Width of the second band of the optical superlattice 0.6 cos 2x + cos 4x + cos 6x

An atom on the infinite line has H = −d²/dx² + V with V = 0.6 cos 2x + cos 4x + cos 6x, of period π, in recoil units. Bound the width of band 2, counting the lowest as 1.

Bounds are rounded outwards (lower ones down, upper ones up). Percentages, and bounds on the width for this V, come from the printed numbers.

V is even, so by Floquet theory gap n lies between the levels aₙ and bₙ that grow out of cos nx and sin nx. Band 2 runs from max(a₁, b₁) to min(a₂, b₂), and bounding all four as below shows that these are a₁ and b₂. Subdividing the period proves V ≥ v = −1.44, against −2.6 from the amplitudes alone.

a₁ is the lowest level among cos x, cos 3x, cos 5x, …, where
V cos x = 0.3 cos x + 0.8 cos 3x + cos 5x + 0.5 cos 7x
V cos 3x = 0.8 cos x + 0.5 cos 3x + 0.3 cos 5x + 0.5 cos 7x + 0.5 cos 9x
V cos 5x = cos x + 0.3 cos 3x + 0.3 cos 7x + 0.5 cos 9x + 0.5 cos 11x
Twice the mean of f(H − E)g, for f and g up to cos 5x, is the matrix

  [1.3 − E, 0.8, 1]
  [0.8, 9.5 − E, 0.3]
  [1, 0.3, 25 − E]

At E = 1.184 its pivots in Gaussian elimination (exact in sign) are 0.116, 2.80 and −0.352. As one is negative, min–max gives a₁ < 1.184. On the omitted waves H − E ≥ q² + v − E, where q ≥ 7 is the wave number. So the Schur complement is at least the matrix minus Σ uuᵀ/(q² + v − E), with u each wave's column of couplings. For the lower bound take E = 1.179:

omitted | u | denominator
cos 7x | (0.5, 0.5, 0.3) | 49 − 1.44 − 1.179 = 46.381
cos 9x | (0, 0.5, 0.5) | 81 − 1.44 − 1.179 = 78.381
cos 11x | (0, 0, 0.5) | 121 − 1.44 − 1.179 = 118.381

The entries that change are
(1, 1): 0.121 − 0.25/46.381 ≈ 0.11561
(1, 2): 0.8 − 0.25/46.381 ≈ 0.79461
(1, 3): 1 − 0.15/46.381 ≈ 0.99677
(2, 2): 8.321 − 0.25/46.381 − 0.25/78.381 ≈ 8.31242
(2, 3): 0.3 − 0.15/46.381 − 0.25/78.381 ≈ 0.29358
(3, 3): 23.821 − 0.09/46.381 − 0.25/78.381 − 0.25/118.381 ≈ 23.81376

The pivots become 0.116, 2.85 and 0.137. As none is negative, a₁ ≥ 1.179.

b₂ is the lowest level among sin 2x, sin 4x, sin 6x, …, where
V sin 2x = −0.5 sin 2x − 0.2 sin 4x + 0.5 sin 6x + 0.5 sin 8x
V sin 4x = −0.2 sin 2x + 0.3 sin 6x + 0.5 sin 8x + 0.5 sin 10x
V sin 6x = 0.5 sin 2x + 0.3 sin 4x + 0.3 sin 8x + 0.5 sin 10x + 0.5 sin 12x
Up to sin 6x the matrix is

  [3.5 − E, −0.2, 0.5]
  [−0.2, 16 − E, 0.3]
  [0.5, 0.3, 36 − E]

At E = 3.489 its pivots are 0.0110, 8.87 and −0.153. As one is negative, b₂ < 3.489. For the lower bound take E = 3.484:

omitted | u | denominator
sin 8x | (0.5, 0.5, 0.3) | 64 − 1.44 − 3.484 = 59.076
sin 10x | (0, 0.5, 0.5) | 100 − 1.44 − 3.484 = 95.076
sin 12x | (0, 0, 0.5) | 144 − 1.44 − 3.484 = 139.076

The entries that change are
(1, 1): 0.016 − 0.25/59.076 ≈ 0.011768
(1, 2): −0.2 − 0.25/59.076 ≈ −0.204232
(1, 3): 0.5 − 0.15/59.076 ≈ 0.497461
(2, 2): 12.516 − 0.25/59.076 − 0.25/95.076 ≈ 12.509139
(2, 3): 0.3 − 0.15/59.076 − 0.25/95.076 ≈ 0.294831
(3, 3): 32.516 − 0.09/59.076 − 0.25/95.076 − 0.25/139.076 ≈ 32.510049

The pivots become 0.0118, 8.96 and 2.59. As none is negative, b₂ ≥ 3.484.

So 2.3 ≤ b₂ − a₁ ≤ 2.31. With other numbers of waves in each sector:

waves | a₁ | b₂ | uncertainty/width | time
1 | [1.15, 1.31] | [3.484, 3.501] | 7.7% | 2 ms
2 | [1.176, 1.223] | [3.484, 3.497] | 2.6% | 2 ms
3 | [1.1792, 1.1835] | [3.4846, 3.4890] | 0.38% | 2 ms
4 | [1.179344, 1.179412] | [3.4847730, 3.4847743] | 0.0030% | 2 ms
5 | [1.1793453, 1.1793506] | [3.4847730, 3.4847742] | 0.00028% | 2 ms

The width therefore lies in [2.3054224, 2.3054289], about 77% of the free value 4 − 1.

A band's Wannier function is centred on x = 0 if its two edges have the same parity, and on π/2 otherwise (Kohn, Zak). Certified with up to 24 waves, and rounded outwards:

band | bottom | top | centre
1 | a₀ ≥ −0.077 | b₁ ≤ 0.690 | π/2
2 | a₁ ≥ 1.179 | b₂ ≤ 3.485 | π/2
3 | a₂ ≥ 4.463 | b₃ ≤ 8.491 | π/2
4 | a₃ ≥ 9.556 | b₄ ≤ 15.992 | π/2

Changing one amplitude:

amplitude of cos 6x | width of band 2
−1 | [2.23, 2.24]
0 | [2.27, 2.28]
0.5 | [2.29, 2.30]
1 | [2.30, 2.31]
2 | [2.31, 2.32]
3 | [2.31, 2.32]